Seven quantum particles joined as a network of 8 bonds: bounds from springs

Seven distinguishable particles of mass 1 move in the three-dimensional continuum at zero total momentum. They are bonded along 12, 15, 25, 34, 36, 46, 47, 57, and H = Σpᵢ²/2mᵢ + Σ_bonds v(r), with ħ = 1. Bound the ground-state energy E for v = −1/√r and v = r.

Bounds are rounded outwards (lower ones down, upper ones up), and the constants in their formulas in the safe direction. Percentages come from the printed numbers.

If the kinetic energy is at least Σap², with each p conjugate to its bond, then E is at least the sum of the lowest levels e(a) of ap² + v. The naive split divides each particle's 1/2m equally among its bonds. Any springs kr²/2 on the bonds give a split that wastes nothing: if their ground state has ⟨r²⟩ = (3/2)D on a bond, then a = kD²/2 and p = Σₗ⟨rₗ·r⟩pₗ/⟨r²⟩ (optimized Hall–Post). In the tables D, a and e are rounded down in turn, and sums count each bond of a row. For k = 1 the normal modes' z = ω² solve (z − 3)²(z² − 4z + 1)(z² − 6z + 7) = 0, and are 0.268, 1.59, 3, 3, 3.73, 4.41, so Σω = ΣD ≈ 9.274.
bonds | naive a | D | a
12, 36 | 1/4 + 1/4 = 1/2 | 1.154700 | 0.666666
15, 25, 34, 46 | 1/4 + 1/6 = 5/12 | 1.116958 | 0.623797
47, 57 | 1/6 + 1/4 = 5/12 | 1.248319 | 0.779150

For v = −1/√r, scaling gives e(a) ≥ −0.438042/a^(1/3). The best springs obey k ∝ 1/D^(5/4), solved by iteration (0.06 s) and rounded.
bond | naive e | e at k = 1 | tuned k | D | a | e
12 (×2) | −0.5519 | −0.50144 | 0.95 | 1.17444 | 0.65517 | −0.50435
15 (×4) | −0.5865 | −0.51267 | 1 | 1.12854 | 0.63680 | −0.50916
47 (×2) | −0.5865 | −0.47604 | 0.74 | 1.43449 | 0.76137 | −0.47972
Summing over bonds gives E ≥ −4.6228 (naive), −4.00564 (k = 1) and −4.00478 (tuned k). Parabolas α + 0.0273 kr²/2 that touch v lie above it, so envelope theory gives Σα + (3/2)Σω ≤ −5.4943 + 13.3030 × √0.0273, and E ≤ −3.2962. A Gaussian with variances sD has ⟨H⟩ ≤ 3.3258/s − 6.5617/s^(1/4), so E ≤ −3.8883 at s = 2.57. Write it as exp(−ρ²/4s). Any function of this hyperradius ρ sees at most −0.73907∇² − 13.276/√ρ in 18 dimensions, the operator that reproduces those terms, so E ≤ −3.9094.
Thus −4.00478 ≤ E ≤ −3.9094. Relative to the best upper bound, the three splits fall short by 18%, 2.5% and 2.4%, and the envelope misses by 16%. Tuning the springs closes under 1% of the gap left at k = 1.

For v = r, scaling gives e(a) ≥ 2.3381 a^(1/3). The best springs obey k ∝ 1/√D, solved by iteration (0.06 s) and rounded.
bond | naive e | e at k = 1 | tuned k | D | a | e
12 (×2) | 1.855 | 2.042517 | 0.98 | 1.162476 | 0.662161 | 2.037906
15 (×4) | 1.746 | 1.997763 | 1 | 1.120588 | 0.627858 | 2.002089
47 (×2) | 1.746 | 2.151477 | 0.93 | 1.290886 | 0.774869 | 2.147529
Summing over bonds gives E ≥ 14.186 (naive), 16.379040 (k = 1) and 16.379226 (tuned k). Parabolas α + 0.708 kr²/2 that touch v lie above it, so envelope theory gives Σα + (3/2)Σω ≤ 5.785 + 13.743 × √0.708, and E ≤ 17.349. A Gaussian with variances sD has ⟨H⟩ ≤ 3.43570/s + 13.8242 √s, so E ≤ 16.427 at s = 0.627. Functions of its hyperradius see at most −0.763489∇² + 3.30395 ρ in 18 dimensions, so E ≤ 16.416.
Thus 16.379226 ≤ E ≤ 16.416. Relative to the best upper bound, the three splits fall short by 14%, 0.23% and 0.22%, and the envelope misses by 5.7%. Tuning the springs closes under 1% of the gap left at k = 1.